Valence bonds for a Heisenberg magnet on a graph of six sites and eight bonds

Site i has spin sᵢ and spin vector Sᵢ (ħ = 1). Enclose the lowest level E₀ of total spin 0, for
  (a) H = S₁·S₂ + S₁·S₃ + S₂·S₃ + S₂·S₄ + S₃·S₅ + S₄·S₅ + S₄·S₆ + S₅·S₆, with all spins 1/2
  (b) H = 2S₁·S₂ + 2S₁·S₃ + 3S₂·S₃ + 2S₂·S₄ + 2S₃·S₅ + 2S₄·S₅ + 2S₄·S₆ + 2S₅·S₆, with all spins 1/2
  (c) H = 3S₁·S₂ + 3S₁·S₃ + S₂·S₃ + 2S₂·S₄ + 2S₃·S₅ + S₄·S₅ + 3S₄·S₆ + 3S₅·S₆, with all spins 1/2
  (d) H = S₁·S₂ + S₁·S₃ + 2S₂·S₃ + 4S₂·S₄ + 4S₃·S₅ + 2S₄·S₅ + S₄·S₆ + S₅·S₆, with all spins 1/2

Bounds, including those on percentages, are rounded outwards (lower ones down, upper ones up). Percentages come from the rounded numbers as printed.

(a) Let (i j) be the singlet ↑ᵢ↓ⱼ − ↓ᵢ↑ⱼ. A basis is a = (1 2)(3 4)(5 6), b = (1 6)(2 3)(4 5), c = (1 2)(3 6)(4 5), d = (1 4)(2 3)(5 6), e = (1 6)(2 5)(3 4). The operator Tᵢⱼ = ½ − 2Sᵢ·Sⱼ is 1 minus the swap, and crossed bonds reduce by (1 3)(2 4) = (1 2)(3 4) + (1 4)(2 3). It turns a, b, c, d, e into
  T₁₂: 2a, −c, 2c, −a, −a
  T₁₃: a + d, b + c, b + c, a + d, −a − b − c − d
  T₂₃: −d, 2b, −b, 2d, −b
  T₂₄: a + d, b + e, −a − b − d − e, a + d, b + e
  T₃₅: a + c, b + e, a + c, −a − b − c − e, b + e
  T₄₅: −c, 2b, 2c, −b, −b
  T₄₆: a + c, b + d, a + c, b + d, −a − b − c − d
  T₅₆: 2a, −d, −a, 2d, −a
Here H = 2 + K/2 with K = −T₁₂ − T₁₃ − T₂₃ − T₂₄ − T₃₅ − T₄₅ − T₄₆ − T₅₆, and
  Ka = −8a − c − d
  Kb = −8b − 2e
  Kc = b − 7c + d + e
  Kd = b + c − 7d + e
  Ke = 4a + 2b + 2c + 2d − 2e

The characteristic polynomial is x⁵ + 32x⁴ + 396x³ + 2344x² + 6512x + 6528 = (x + 6)(x + 8)(x³ + 18x² + 96x + 136). At x = −9.07 − u, x³ + 18x² + 96x + 136 is −(u³ + 9.21u² + 16.2747u + 0.0944…), which has no zero for u ≥ 0, and at x = −9.06 it has the other sign, about 0.067. The factor x + 8 vanishes at −8 and x + 6 vanishes at −6. So the lowest root lies between −9.07 and −9.06. Hence −2.535 ≤ E₀ ≤ −2.53. The best single pairing, (1 2)(3 5)(4 6), has −9/4, so resonance supplies between 11% and 12% of E₀.

(b) Here H = 17/4 + K/2 with K = −2T₁₂ − 2T₁₃ − 3T₂₃ − 2T₂₄ − 2T₃₅ − 2T₄₅ − 2T₄₆ − 2T₅₆, and
  Ka = −16a − 2c − d
  Kb = −18b − 4e
  Kc = 3b − 14c + 2d + 2e
  Kd = 2b + 2c − 16d + 2e
  Ke = 8a + 5b + 4c + 4d − 4e

The characteristic polynomial is x⁵ + 68x⁴ + 1788x³ + 22464x² + 132080x + 278080 = (x² + 30x + 220)(x³ + 38x² + 428x + 1264). At x = −18.87 − u, x³ + 38x² + 428x + 1264 is −(u³ + 18.61u² + 62.1107u + 0.608…), and at x = −18.86 it is about 0.010. The factor x² + 30x + 220 first vanishes at −15 − √5 ≈ −17.24. So the lowest root lies between −18.87 and −18.86. Hence −5.185 ≤ E₀ ≤ −5.18. The best single pairing, (1 3)(2 4)(5 6), has −9/2, so resonance supplies between 13% and 14% of E₀.

(c) Here H = 9/2 + K/2 with K = −3T₁₂ − 3T₁₃ − T₂₃ − 2T₂₄ − 2T₃₅ − T₄₅ − 3T₄₆ − 3T₅₆, and
  Ka = −22a − 4c − 4d
  Kb = −14b − 4e
  Kc = −16c + 2d + 2e
  Kd = 2c − 16d + 2e
  Ke = 12a + 4b + 6c + 6d − 4e

The characteristic polynomial is x⁵ + 72x⁴ + 1976x³ + 25536x² + 151824x + 314496 = (x + 14)(x + 18)(x³ + 40x² + 444x + 1248). At x = −23.15 − u, x³ + 40x² + 444x + 1248 is −(u³ + 29.45u² + 199.7675u + 0.305…), and at x = −23.14 it is about 1.69. The factor x + 18 vanishes at −18 and x + 14 vanishes at −14. So the lowest root lies between −23.15 and −23.14. Hence −7.075 ≤ E₀ ≤ −7.07. The best single pairing, (1 3)(2 4)(5 6), has −6, so resonance supplies between 15% and 16% of E₀.

(d) Here H = 4 + K/2 with K = −T₁₂ − T₁₃ − 2T₂₃ − 4T₂₄ − 4T₃₅ − 2T₄₅ − T₄₆ − T₅₆, and
  Ka = −14a − 3c − 3d
  Kb = −18b − 8e
  Kc = 5b − 12c + 4d + 4e
  Kd = 5b + 4c − 12d + 4e
  Ke = 4a − 2b + 2c + 2d − 8e

The characteristic polynomial is x⁵ + 64x⁴ + 1564x³ + 18208x² + 100864x + 212992 = (x + 8)(x + 16)(x³ + 40x² + 476x + 1664). At x = −21.37 − u, x³ + 40x² + 476x + 1664 is −(u³ + 24.11u² + 136.4307u + 0.229…), and at x = −21.36 it is about 1.13. The factor x + 16 vanishes at −16 and x + 8 vanishes at −8. So the lowest root lies between −21.37 and −21.36. Hence −6.685 ≤ E₀ ≤ −6.68. The best single pairing, (1 6)(2 4)(3 5), has −6, so resonance supplies between 10% and 11% of E₀.